# Decoupling the two spins with squares of Cholesky vectors: one B–N π bond and one N–H σ bond of iminoborane with its B–N bond stretched to 1.45 Å

Iminoborane (BH₂N, SMILES B=N), with its B–N bond stretched from 1.24 to 1.45 Å. Bond lengths in Å: N–H4 0.99. We keep 4 electrons in 4 localized RHF/6-31G* orbitals, and freeze the other 10. Filled in the mean field: 1 = σ(N–H4), 2 = π(B–N). Empty: 3 = π*(B–N), 4 = σ*(N–H4). The exchange integrals (pq|pq) listed below are rounded up, to keep the repulsion positive.

H = Σ h_pq E_pq + ½ Σ (pq|rs) (E_pq E_rs − δ_qr E_ps), where E_pq = a†_p↑ a_q↑ + a†_p↓ a_q↓. It is defined by these rounded integrals, in units of 10 millihartree, with h_pq = h_qp and (pq|rs) = (qp|rs) = (rs|pq). Any others are zero.
h11 = −258, h22 = −183, h33 = −119, h44 = −143, h14 = −27, h23 = 39
(11|11) = 78, (11|22) = 49, (11|33) = 35, (11|44) = 69, (22|22) = 52, (22|33) = 41, (22|44) = 44, (33|33) = 45, (33|44) = 32, (44|44) = 69
(12|12) = 5, (13|13) = 3, (14|14) = 17, (23|23) = 12, (24|24) = 2, (34|34) = 2
(11|14) = 7, (11|23) = −16, (22|14) = 11, (22|23) = −11, (33|14) = 7, (33|23) = 1, (44|14) = 1, (44|23) = −14
(12|13) = −3, (12|24) = 2, (12|34) = −2, (13|24) = −2, (13|34) = 1, (14|23) = −5, (24|34) = −1

Proved bounds are rounded outwards, and the gaps between them come from the printed numbers. Means, estimates and other approximate numbers below are rounded one at a time, so a list of them can miss its exact total in the last digit, and one that shows as zero may just be small. The bounds and gains that are used to compare choices come from unrounded coefficients, so a proof with rounded ones can differ from them. Choices that are combined are tuned again together, so their gains do not simply add.

The aim is to bound the lowest energy E of 4 electrons from below. Every level has a state with two electrons of each spin. One spin then has 6 states, against 36 for both together. So the plan is to pay for the repulsion between opposite spins with squares, and to solve what is left for each spin exactly.

## A trial state

H is small enough to diagonalize numerically, so we use the ground state and its energy to choose a short trial state, allowing up to seven configurations and 26 determinants in all. For an upper bound, mix these configurations, where |2↑↓0⟩ means a†_1↑ a†_1↓ a†_2↑ a†_3↓ acting on the vacuum, and so on:
φ1 = |2200⟩
φ2 = |2020⟩
φ3 = |0202⟩
φ4 = |2↑↓0⟩ − |2↓↑0⟩
φ5 = |↑↑↓↓⟩ − 2|↑↓↑↓⟩ + |↑↓↓↑⟩ + |↓↑↑↓⟩ − 2|↓↑↓↑⟩ + |↓↓↑↑⟩
φ6 = |0022⟩
φ7 = |0220⟩
The determinant |2200⟩ has the energy −2·258 − 2·183 + 78 + 52 + 4·49 − 2·5 = −566. By the Slater–Condon rules, the lower triangle of ⟨φi|H + 566|φj⟩ is
φ1: 0
φ2: 12, 69
φ3: 17, 0, 207
φ4: −2, 22, 0, 78
φ5: −30, −18, −18, −24, 1752
φ6: 0, 17, 12, 0, −30, 280
φ7: 3, 5, 2, 6, 12, 2, 199
Take ψ = 200 φ1 − 37 φ2 − 16 φ3 + 15 φ4 + 3 φ5 + 3 φ6 − 3 φ7. Then ⟨ψ|H + 566|ψ⟩ = −178730 and ⟨ψ|ψ⟩ = 42201, so E ≤ −566 − 178730/42201 ≤ −570.23.

## The repulsion between the spins

For one spin, let δn1 be the occupation of orbital 1 less its value in φ1, let T12 = a†_1 a_2 + a†_2 a_1, and so on, and let X_pq be δn_p for p = q and T_pq for p < q. Then
H = −228 + H↑ + H↓ + C, with C = Σ (pq|rs) X_pq↑ X_rs↓.
Here H↑ has all the terms that act only on up electrons, along with the mean field of the down electrons in φ1, and likewise H↓. Eliminate δn4, since the δn add up to zero, and factorize C by Cholesky's method, each time taking the largest remaining diagonal element among the T that excite φ1. With the vectors rounded, and their weights lowered to keep the rest positive,
C = 16.9 L1↑ L1↓ + 10.5 L2↑ L2↓ + 2.9 L3↑ L3↓ + 0.6 L4↑ L4↓ + C′
L1 = T14 + 0.35 δn1 + 0.59 δn2 + 0.35 δn3 − 0.29 T23
L2 = T23 − 0.03 δn1 + 0.56 δn2 + 1.58 δn3 − 0.01 T14
L3 = T13 − T12 − 0.67 T24 + 0.33 T34
L4 = T24 + 0.08 T12 − 0.08 T13 − 0.51 T34
Exact elimination shows that the matrix of C′ is positive too, so C′ is a sum of more such terms.

## The plain squares

The square (L↑ + L↓)² shows that L↑ L↓ ≥ −½ L↑² − ½ L↓². Using this for every term cancels the repulsion within each spin too, and leaves each spin the one-electron operator
F = −186 − 55.5 δn1 − 16.5 δn2 + 2 δn3 + 38 δn4 + 3.5 T14 − 8 T23
Its lowest eigenvalue, rounded down and checked in exact arithmetic, gives Onsager's bound, E ≥ −228 − 2·189.12 = −606.24, which is about 36.01 below the upper bound. In φ1, each T_ia from a filled to an empty orbital has ⟨T_ia²⟩ = 1, so these squares have the mean Σ (ia|ia) = 3 + 17 + 12 + 2 = 34.

## Squares that nearly vanish

Let A be the anti-Hermitian partner of L, with a†_i a_a − a†_a a_i in place of each such T_ia, and no other terms. Then L + A annihilates φ1. For any w > 0 and any y,
w |L↑ + y A↑ + L↓/4w|² = ½ L↑ L↓ + w |L↑ + y A↑|² + L↓²/16w,
where |B|² = B†B, and the same square with the spins exchanged pays for the other half. The plain square has w = ¼ and y = 0. With y near 1, a larger w lowers φ1 less, but lowers the state that L excites more. Suppose that L has the weight K, and that the state excited by its first T lies Δ above φ1 in F. If nothing else mattered, the best values would be w = √(Δ² + K²)/4K and y = Δ/√(Δ² + K²), and would raise the bound by K + Δ − √(Δ² + K²).

That estimate takes each vector alone, and ignores all other states and terms. The last column is what each really adds to those above it, with every w and y tuned (computed, not proved).

| vector | K | Δ | estimated w | estimated gain | computed gain |
| --- | --- | --- | --- | --- | --- |
| L1 | 16.9 | 93.5 | 1.4 | 15.38 | 13.83 |
| L2 | 10.5 | 18.5 | 0.5 | 7.73 | 5.43 |
| L3 | 2.9 | 57.5 | 5.0 | 2.83 | 4.16 |
| L4 | 0.6 | 54.5 | 22.7 | 0.60 | 0.15 |

Treat L1, L2 and L3, and keep the plain squares for the rest. Each spin is then left with the matrix F − Σ K (w |L + y A|² + L²/16w − ½ L²). Rounding can spoil the best w and y, so for a proof we tune them three times, with different safety margins, and keep the best rounded set.
Tuning gives (w, y) = (0.55, 0.97) for L1, (w, y) = (0.29, 0.79) for L2 and (w, y) = (0.79, 1.33) for L3. With one spin's occupations written in a row, the diagonal elements of its matrix are then about
1100: −174.7, 1010: −171.6, 0110: −140.6, 1001: −137.7, 0101: −120.2, 0011: −130.1
Its lowest eigenvector has a weight of about 0.65 on the mean field, and its lowest eigenvalue is at least −177.4. So E ≥ −228 − 2·177.4 = −582.8.

The lower bound is at most 12.57 below the upper bound. Evaluating each nonnegative part in ψ shows where that slack lies.

| part | slack |
| --- | --- |
| the squares for L1 | 1.64 |
| the squares for L2 | 2.88 |
| the squares for L3 | 1.15 |
| the plain squares for the rest of C | 1.35 |
| each spin's matrix, above its lowest eigenvalue | 5.54 |
| rounding of the total and of the rows above | 0.01 |

## Recentring

Each spin can now move away from the mean field without paying for the repulsion between the two spins' displacements. To make it pay, measure each X from a new centre x. Then
C = Σ (pq|rs) [(X↑ − x)_pq (X↓ − x)_rs + x_pq (X↑ + X↓ − x)_rs].
Treat the first term as before, with the same A, and give each spin its own linear term and half of the constant. The best centres are the means of the X in the lowest state, or mixture of states, that results.

In the present eigenvector, the largest means are about −0.35 for δn2, 0.35 for δn3 and 0.95 for T23. With every vector treated, and the centres tuned to suit, going back to the plain square would lose about 0.39 for L4 (computed, not proved). So treat L4 too. For that choice, a numerical search leads to the centres −0.01 for δn1, −0.11 for δn2, 0.11 for δn3, 0.01 for δn4, 0.01 for T14 and 0.03 for T23.
Tuning gives (w, y) = (0.73, 0.94) for L1, (w, y) = (0.36, 0.83) for L2, (w, y) = (0.93, 1.11) for L3 and (w, y) = (1.19, 0.93) for L4. With one spin's occupations written in a row, the diagonal elements of its matrix are then about
1100: −173.4, 1010: −171.6, 0110: −136.1, 1001: −141.8, 0101: −129.9, 0011: −141.6
Its lowest eigenvector has a weight of about 0.97 on the mean field, and its lowest eigenvalue is at least −173.41. So E ≥ −228 − 2·173.41 = −574.82.

The lower bound is at most 4.59 below the upper bound. Evaluating each nonnegative part in ψ shows where that slack lies.

| part | slack |
| --- | --- |
| the squares for L1 | 0.93 |
| the squares for L2 | 1.58 |
| the squares for L3 | 0.65 |
| the squares for L4 | 0.08 |
| the plain squares for the rest of C | 0.82 |
| each spin's matrix, above its lowest eigenvalue | 0.54 |
| rounding of the total and of the rows above | −0.01 |

## Result

So −574.82 ≤ E ≤ −570.23 is proved for this Hamiltonian. The window is 4.59 wide (about 46 millihartree), against the 4.23 by which the upper bound lies below the mean-field determinant. Diagonalizing in floating point gives E ≈ −570.29, which isn't part of the proof.

# The same method for one B–N π bond and one N–H σ bond of iminoborane with its B–N bond stretched to 2.15 Å

Iminoborane (BH₂N, SMILES B=N), with its B–N bond stretched from 1.24 to 2.15 Å. Bond lengths in Å: N–H4 0.99. We keep 4 electrons in 4 localized RHF/6-31G* orbitals, and freeze the other 10. Filled in the mean field: 1 = σ(N–H4), 2 = π(B–N). Empty: 3 = π*(B–N), 4 = σ*(N–H4). The exchange integrals (pq|pq) listed below are rounded up, to keep the repulsion positive.

H = Σ h_pq E_pq + ½ Σ (pq|rs) (E_pq E_rs − δ_qr E_ps), where E_pq = a†_p↑ a_q↑ + a†_p↓ a_q↓. It is defined by these rounded integrals, in units of 10 millihartree, with h_pq = h_qp and (pq|rs) = (qp|rs) = (rs|pq). Any others are zero.
h11 = −254, h22 = −173, h33 = −111, h44 = −124, h14 = −22, h23 = 39
(11|11) = 63, (11|22) = 52, (11|33) = 31, (11|44) = 57, (22|22) = 50, (22|33) = 33, (22|44) = 43, (33|33) = 42, (33|44) = 25, (44|44) = 67
(12|12) = 9, (13|13) = 3, (14|14) = 9, (23|23) = 11, (24|24) = 3, (34|34) = 1
(11|14) = 9, (11|23) = −15, (22|14) = 8, (22|23) = −12, (33|14) = 3, (33|23) = 4, (44|14) = 3, (44|23) = −13
(12|13) = −4, (12|24) = 3, (12|34) = −2, (13|24) = −2, (13|34) = 1, (14|23) = −4, (24|34) = −1

The aim is to bound the lowest energy E of 4 electrons from below. Every level has a state with two electrons of each spin. One spin then has 6 states, against 36 for both together.

## A trial state

H is small enough to diagonalize numerically, so we use the ground state and its energy to choose a short trial state, allowing up to seven configurations and 26 determinants in all. For an upper bound, mix these configurations, where |2↑↓0⟩ means a†_1↑ a†_1↓ a†_2↑ a†_3↓ acting on the vacuum, and so on:
φ1 = |2200⟩
φ2 = |2020⟩
φ3 = |2↑↓0⟩ − |2↓↑0⟩
φ4 = |↑↓↑↓⟩ − |↑↓↓↑⟩ − |↓↑↑↓⟩ + |↓↑↓↑⟩
φ5 = |0202⟩
φ6 = |0022⟩
φ7 = |↑02↓⟩ − |↓02↑⟩
The determinant |2200⟩ has the energy −2·254 − 2·173 + 63 + 50 + 4·52 − 2·9 = −551. By the Slater–Condon rules, the lower triangle of ⟨φi|H + 551|φj⟩ is
φ1: 0
φ2: 11, 44
φ3: 2, 34, 40
φ4: 12, 0, 14, 508
φ5: 9, 0, 0, 0, 240
φ6: 0, 9, 0, 12, 11, 288
φ7: 0, −16, −12, −26, 0, −28, 334
Take ψ = 100 φ1 − 40 φ2 + 24 φ3 − 3 φ4 − 4 φ5 + φ6 − φ7. Then ⟨ψ|H + 551|ψ⟩ = −59306 and ⟨ψ|ψ⟩ = 12807, so E ≤ −551 − 59306/12807 ≤ −555.63.

## The repulsion between the spins

For one spin, let δn1 be the occupation of orbital 1 less its value in φ1, let T12 = a†_1 a_2 + a†_2 a_1, and so on, and let X_pq be δn_p for p = q and T_pq for p < q. Then
H = −217 + H↑ + H↓ + C, with C = Σ (pq|rs) X_pq↑ X_rs↓.
Eliminate δn4, since the δn add up to zero, and factorize C by Cholesky's method, each time taking the largest remaining diagonal element among the T that excite φ1. With the vectors rounded, and their weights lowered to keep the rest positive,
C = 10.9 L1↑ L1↓ + 7.5 L2↑ L2↓ + 2.9 L3↑ L3↓ + 1.6 L4↑ L4↓ + C′
L1 = T23 − 0.18 δn1 + 0.09 δn2 + 1.55 δn3 − 0.36 T14
L2 = T14 + 0.7 δn1 + 0.71 δn2 + 0.8 δn3 − 0.01 T23
L3 = T13 − 1.33 T12 − 0.67 T24 + 0.33 T34
L4 = T24 + 0.24 T12 − 0.03 T13 − 0.21 T34
Exact elimination shows that the matrix of C′ is positive too, so C′ is a sum of more such terms.

## The plain squares

The square (L↑ + L↓)² shows that L↑ L↓ ≥ −½ L↑² − ½ L↓². Using this for every term cancels the repulsion within each spin too, and leaves each spin the one-electron operator
F = −180 − 66 δn1 − 5.5 δn2 − 11.5 δn3 + 36 δn4 + 4 T14 − 8.5 T23
Its lowest eigenvalue, rounded down and checked in exact arithmetic, gives Onsager's bound, E ≥ −217 − 2·192.18 = −601.36, which is about 45.73 below the upper bound. In φ1, each T_ia from a filled to an empty orbital has ⟨T_ia²⟩ = 1, so these squares have the mean Σ (ia|ia) = 3 + 9 + 11 + 3 = 26.

## Squares that nearly vanish

The last column is what each really adds to those above it, with every w and y tuned (computed, not proved).

| vector | K | Δ | estimated w | estimated gain | computed gain |
| --- | --- | --- | --- | --- | --- |
| L1 | 10.9 | −6 | no room | no room | 0.64 |
| L2 | 7.5 | 102 | 3.4 | 7.22 | 7.11 |
| L3 | 2.9 | 54.5 | 4.7 | 2.82 | 3.56 |
| L4 | 1.6 | 41.5 | 6.5 | 1.57 | 0.11 |

Treat L2 and L3, and keep the plain squares for the rest.
Tuning gives (w, y) = (2.6, 1.04) for L2 and (w, y) = (0.44, 1.89) for L3. With one spin's occupations written in a row, the diagonal elements of its matrix are then about
1100: −176.4, 1010: −183.0, 0110: −135.7, 1001: −151.3, 0101: −163.8, 0011: −181.5
Its lowest eigenvector has a weight of about 0.30 on the mean field, and its lowest eigenvalue is at least −186.68. So E ≥ −217 − 2·186.68 = −590.36.

The lower bound is at most 34.73 below the upper bound.

| part | slack |
| --- | --- |
| the squares for L2 | 0.48 |
| the squares for L3 | 3.93 |
| the plain squares for the rest of C | 14.76 |
| each spin's matrix, above its lowest eigenvalue | 15.55 |
| rounding of the total and of the rows above | 0.01 |

## Recentring

Each spin can now move away from the mean field without paying for the repulsion between the two spins' displacements. To make it pay, measure each X from a new centre x.

In the present eigenvector, the largest means are about −0.70 for δn2, 0.70 for δn3 and 0.91 for T23. With every vector treated, and the centres tuned to suit, going back to the plain square would lose about 2.54 for L1 and 0.99 for L4 (computed, not proved). So treat L1 and L4 too. For that choice, a numerical search leads to the centres −0.34 for δn2, 0.34 for δn3, 0.02 for T14 and −0.19 for T23.
Tuning gives (w, y) = (0.26, 0.28) for L1, (w, y) = (1.94, 0.99) for L2, (w, y) = (0.35, 0.92) for L3 and (w, y) = (0.79, 0.99) for L4. With one spin's occupations written in a row, the diagonal elements of its matrix are then about
1100: −174.3, 1010: −174.3, 0110: −115.8, 1001: −151.6, 0101: −137.7, 0011: −142.3
Its lowest eigenvector has a weight of about 0.11 on the mean field, and its lowest eigenvalue is at least −174.39. So E ≥ −217 − 2·174.39 = −565.78.

The lower bound is at most 10.15 below the upper bound.

| part | slack |
| --- | --- |
| the squares for L1 | 4.96 |
| the squares for L2 | 0.37 |
| the squares for L3 | 2.26 |
| the squares for L4 | 0.24 |
| the plain squares for the rest of C | 1.86 |
| each spin's matrix, above its lowest eigenvalue | 0.46 |

## Result

So −565.78 ≤ E ≤ −555.63 is proved for this Hamiltonian. The window is 10.15 wide (about 102 millihartree), against the 4.63 by which the upper bound lies below the mean-field determinant. Diagonalizing in floating point gives E ≈ −555.72, which isn't part of the proof.

# The same method for 4 electrons in 4 orbitals of iminoborane with its B–N bond stretched to 2.60 Å

Iminoborane (BH₂N, SMILES B=N), with its B–N bond stretched from 1.24 to 2.60 Å. Bond lengths in Å: N–H4 0.99. We keep 4 electrons in 4 localized RHF/6-31G* orbitals, and freeze the other 10. Filled in the mean field: 1 = σ(N–H4), 2 = p(N). Empty: 3 = p(B), 4 = σ*(N–H4). The exchange integrals (pq|pq) listed below are rounded up, to keep the repulsion positive.

H = Σ h_pq E_pq + ½ Σ (pq|rs) (E_pq E_rs − δ_qr E_ps), where E_pq = a†_p↑ a_q↑ + a†_p↓ a_q↓. It is defined by these rounded integrals, in units of 10 millihartree, with h_pq = h_qp and (pq|rs) = (qp|rs) = (rs|pq). Any others are zero.
h11 = −268, h22 = −197, h33 = −74, h44 = −142, h14 = −26, h23 = 21
(11|11) = 69, (11|22) = 59, (11|33) = 19, (11|44) = 58, (22|22) = 61, (22|33) = 21, (22|44) = 45, (33|33) = 47, (33|44) = 17, (44|44) = 64
(12|12) = 10, (13|13) = 1, (14|14) = 12, (23|23) = 3, (24|24) = 3, (34|34) = 1
(11|14) = 8, (11|23) = −8, (22|14) = 12, (22|23) = −8, (33|14) = 2, (33|23) = 4, (44|14) = −4, (44|23) = −5
(12|13) = −2, (12|24) = 5, (12|34) = −1, (13|24) = −1, (14|23) = −2, (24|34) = −1

The aim is to bound the lowest energy E of 4 electrons from below. Every level has a state with two electrons of each spin. One spin then has 6 states, against 36 for both together.

## A trial state

H is small enough to diagonalize numerically, so we use the ground state and its energy to choose a short trial state, allowing up to seven configurations and 26 determinants in all. For an upper bound, mix these configurations, where |2↑↓0⟩ means a†_1↑ a†_1↓ a†_2↑ a†_3↓ acting on the vacuum, and so on:
φ1 = |2200⟩
φ2 = |0202⟩
φ3 = |2↑↓0⟩ − |2↓↑0⟩
φ4 = |2020⟩
φ5 = |↑↑↓↓⟩ − 2|↑↓↑↓⟩ + |↑↓↓↑⟩ + |↓↑↑↓⟩ − 2|↓↑↓↑⟩ + |↓↓↑↑⟩
φ6 = |2002⟩
The determinant |2200⟩ has the energy −2·268 − 2·197 + 69 + 61 + 4·59 − 2·10 = −584. By the Slater–Condon rules, the lower triangle of ⟨φi|H + 584|φj⟩ is
φ1: 0
φ2: 12, 205
φ3: −2, 0, 30
φ4: 3, 0, 22, 90
φ5: −12, −6, −54, −6, 1572
φ6: 3, 10, −2, 1, 6, 105
Take ψ = 100 φ1 − 6 φ2 + 12 φ3 − 6 φ4 + φ5 − 2 φ6. Then ⟨ψ|H + 584|ψ⟩ = −13452 and ⟨ψ|ψ⟩ = 10376, so E ≤ −584 − 13452/10376 ≤ −585.29.

## The repulsion between the spins

For one spin, let δn1 be the occupation of orbital 1 less its value in φ1, let T12 = a†_1 a_2 + a†_2 a_1, and so on, and let X_pq be δn_p for p = q and T_pq for p < q. Then
H = −248 + H↑ + H↓ + C, with C = Σ (pq|rs) X_pq↑ X_rs↓.
Eliminate δn4, since the δn add up to zero, and factorize C by Cholesky's method, each time taking the largest remaining diagonal element among the T that excite φ1. With the vectors rounded, and their weights lowered to keep the rest positive,
C = 11.9 L1↑ L1↓ + 2.9 L2↑ L2↓ + 2.6 L3↑ L3↓ + 0.6 L4↑ L4↓ + C′
L1 = T14 + δn1 + 1.33 δn2 + 0.5 δn3 − 0.17 T23
L2 = T24 + 1.67 T12 − 0.33 T13 − 0.33 T34
L3 = T23 − 0.37 δn1 − 0.12 δn2 + 3.77 δn3 + 0.01 T14
L4 = T13 − 0.59 T12 − 0.06 T24 − 0.46 T34
Exact elimination shows that the matrix of C′ is positive too, so C′ is a sum of more such terms.

## The plain squares

The square (L↑ + L↓)² shows that L↑ L↓ ≥ −½ L↑² − ½ L↓². Using this for every term cancels the repulsion within each spin too, and leaves each spin the one-electron operator
F = −177.5 − 58 δn1 + 4.5 δn2 − 20 δn3 + 24 δn4 + 9.5 T14 − 7.5 T23
Its lowest eigenvalue, rounded down and checked in exact arithmetic, gives Onsager's bound, E ≥ −248 − 2·205.2 = −658.4, which is about 73.11 below the upper bound. In φ1, each T_ia from a filled to an empty orbital has ⟨T_ia²⟩ = 1, so these squares have the mean Σ (ia|ia) = 1 + 12 + 3 + 3 = 19.

## Squares that nearly vanish

The last column is what each really adds to those above it, with every w and y tuned (computed, not proved).

| vector | K | Δ | estimated w | estimated gain | computed gain |
| --- | --- | --- | --- | --- | --- |
| L1 | 11.9 | 82 | 1.7 | 11.04 | 8.02 |
| L2 | 2.9 | 19.5 | 1.7 | 2.69 | 0.92 |
| L3 | 2.6 | −24.5 | no room | no room | 0.00 |
| L4 | 0.6 | 38 | 15.8 | 0.60 | 0.42 |

Treat L1, and keep the plain squares for the rest.
Tuning gives (w, y) = (0.35, 1.04) for L1. With one spin's occupations written in a row, the diagonal elements of its matrix are then about
1100: −173.6, 1010: −198.8, 0110: −139.6, 1001: −158.6, 0101: −109.2, 0011: −135.0
Its lowest eigenvector has a weight of about 0.06 on the mean field, and its lowest eigenvalue is at least −201.19. So E ≥ −248 − 2·201.19 = −650.38.

The lower bound is at most 65.09 below the upper bound.

| part | slack |
| --- | --- |
| the squares for L1 | 3.22 |
| the plain squares for the rest of C | 10.01 |
| each spin's matrix, above its lowest eigenvalue | 51.86 |

## Recentring

Each spin can now move away from the mean field without paying for the repulsion between the two spins' displacements. To make it pay, measure each X from a new centre x.

In the present eigenvector, the largest means are about −0.94 for δn2, 0.94 for δn3 and 0.48 for T23. With every vector treated, and the centres tuned to suit, going back to the plain square would lose about 1.91 for L2, 1.38 for L3 and 0.34 for L4 (computed, not proved). So treat L2 and L3 too. For that choice, a numerical search leads to the centres −0.23 for δn2, 0.23 for δn3, 0.02 for T14 and −0.04 for T23.
Tuning gives (w, y) = (0.57, 0.97) for L1, (w, y) = (0.37, 1.01) for L2 and (w, y) = (0.26, 0.49) for L3. With one spin's occupations written in a row, the diagonal elements of its matrix are then about
1100: −174.4, 1010: −174.3, 0110: −113.5, 1001: −163.1, 0101: −116.8, 0011: −122.2
Its lowest eigenvector has a weight of about 0.16 on the mean field, and its lowest eigenvalue is at least −174.53. So E ≥ −248 − 2·174.53 = −597.06.

The lower bound is at most 11.77 below the upper bound.

| part | slack |
| --- | --- |
| the squares for L1 | 1.95 |
| the squares for L2 | 1.18 |
| the squares for L3 | 4.87 |
| the plain squares for the rest of C | 3.13 |
| each spin's matrix, above its lowest eigenvalue | 0.64 |

## Result

So −597.06 ≤ E ≤ −585.29 is proved for this Hamiltonian. The window is 11.77 wide (about 118 millihartree), against the 1.29 by which the upper bound lies below the mean-field determinant. Diagonalizing in floating point gives E ≈ −585.36, which isn't part of the proof.